Do 5fσ and 5gπ cross in ClH¹⁷⁺?

An electron in ℝ³ has H = −½Δ − 17/r_A − 1/r_B in atomic units, with A and B fixed R apart. In ξ = (r_A+r_B)/R and η = (r_B−r_A)/R, the level 5fσ has axial angular momentum m = 0, one node in ξ and 3 nodes in η, and 5gπ has m = 1, no node in ξ and 3 nodes in η (the names are those of the united atom). Are their energies E(R) ever equal?

Bounds are rounded outwards (lower ones down, upper ones up). The column "apart by at least" and the percentage come from the printed bounds.

5fσ starts from charge 18's 5f as −162/25 − 0.2798R². 2sσ, 3pσ, 4dσ and 5fσ never cross, so at large R they end at −289/8 (n = 2 on A), −289/18 (n = 3 on A), −289/32 (n = 4 on A) and −289/50 (n = 5 on A), 5fσ with parabolic numbers n₁ = 1, n₂ = 3. There it is about −289/50 − 1/R − 15/(17R²).
5gπ starts from charge 18's 5g as −162/25 − 0.1081R². 2pπ, 3dπ, 4fπ and 5gπ never cross, so at large R they end at −289/8 (n = 2 on A), −289/18 (n = 3 on A), −289/32 (n = 4 on A) and −289/50 (n = 5 on A), 5gπ with parabolic numbers n₁ = 0, n₂ = 3. There it is about −289/50 − 1/R − 45/(34R²).
These series put 5fσ lower at small R and 5gπ lower at large R.

With E = −2p²/R², 2r_Ar_B(H−E) is the sum of X = −∂(ξ²−1)∂ + m²/(ξ²−1) + p²(ξ²−1) − 18Rξ on ξ > 1 and Y = −∂(1−η²)∂ + m²/(1−η²) + p²(1−η²) − 16Rη on |η| < 1. 5fσ pairs X's second eigenvalue α with Y's fourth β, and 5gπ the lowest with the fourth. As α + β grows with p and vanishes at the level, a level is above a trial energy exactly when its α + β > 0 there. On Laguerre and Legendre series, X and Y are diagonal plus a sum of squares. Dropping the squares beyond a cut gives exact floors under α and β, and zeroing the coefficients beyond it gives ceilings.
At R = 1.2 and p = 2.19, 5fσ has α ≤ −18.6 and β ≤ 18.4, so α + β ≤ −0.2; 5gπ has α ≥ −24.3 and β ≥ 24.4, so α + β ≥ 0.1. So 5fσ < −2(2.19/1.2)² < 5gπ.
At R = 2 and p = 3.6, 5fσ has α ≥ −25.3 and β ≥ 25.5, so α + β ≥ 0.2; 5gπ has α ≤ −31.7 and β ≤ 31.5, so α + β ≤ −0.2. So 5gπ < −2(3.6/2)² < 5fσ.
Hence they cross between 1.2 and 2. At 2, cuts at N Laguerre and L Legendre terms give:
N | L | 5gπ | 5fσ | apart by at least | time
3 | 5 | [−10.7, −5.3] | [−13.7, −4.7] | overlap | 6 ms
3 | 7 | [−7.25, −6.36] | [−7.02, −5.99] | overlap | 6 ms
3 | 9 | [−6.61, −6.54] | [−6.65, −6.34] | overlap | 6 ms
4 | 11 | [−6.552, −6.550] | [−6.417, −6.412] | 0.133 | 7 ms
5 | 13 | [−6.551, −6.550] | [−6.414, −6.413] | 0.136 | 7 ms

Bisecting [1.2, 2], with cuts that enclose each level to 1/30 of their difference before rounding:
R | 5fσ | 5gπ | lower | N, L (each the larger of the two levels')
1.5 | [−6.615, −6.614] | [−6.625, −6.623] | 5gπ | 5, 11
1.4 | [−6.663, −6.661] | [−6.625, −6.624] | 5fσ | 5, 10
1.45 | [−6.638, −6.637] | [−6.625, −6.624] | 5fσ | 5, 11
1.48 | [−6.62350, −6.62348] | [−6.62435, −6.62433] | 5gπ | 5, 12
1.46 | [−6.6331, −6.6329] | [−6.6249, −6.6245] | 5fσ | 5, 11
1.47 | [−6.6283, −6.6282] | [−6.6246, −6.6244] | 5fσ | 5, 11
1.475 | [−6.6259, −6.6258] | [−6.6245, −6.6244] | 5fσ | 5, 12
1.478 | [−6.624435, −6.624434] | [−6.624371, −6.624370] | 5fσ | 5, 13
A crossing lies in [1.478, 1.48], a range of 0.14%. The product RE falls as R grows, by the virial theorem, so the energy there is between 1.48×(−6.6235)/1.478 ≥ −6.633 and 1.478×(−6.6244)/1.48 ≤ −6.615, using long cuts for 5fσ's floor at 1.48 and its ceiling at 1.478.

There, uncertified, 5fσ has kinetic energy 5.92, ⟨ξ⟩ = 1.67 and ⟨η⟩ = −0.22 in its eigenfunctions of X and Y, and 5gπ has 6.60, 1.79 and −0.18, so the slopes differ by 0.68/1.48 ≈ 0.46.

Since RE falls, on a stretch [x, y] the difference 5fσ − 5gπ is at least (y × 5fσ's floor at y − x × 5gπ's ceiling at x)/y:
on [3.971, 4], (3.971×6.135 − 4×6.079)/4 ≥ 0.0115;
on [3.941, 3.971], (3.941×6.138 − 3.971×6.082)/3.971 ≥ 0.00962;
on [3.911, 3.941], (3.911×6.142 − 3.941×6.084)/3.941 ≥ 0.0112;
on [3.881, 3.911], (3.881×6.146 − 3.911×6.087)/3.911 ≥ 0.0118;
on [3.85, 3.881], (3.85×6.149 − 3.881×6.09)/3.881 ≥ 0.00988;
on [3.819, 3.85], (3.819×6.153 − 3.85×6.092)/3.85 ≥ 0.0114;
on [3.788, 3.819], (3.788×6.158 − 3.819×6.095)/3.819 ≥ 0.0130;
on [2, 2.036], (2×6.55 − 2.036×6.41)/2.036 ≥ 0.0241.
With 43 more such stretches, not shown, that excludes a crossing from 2 to 4.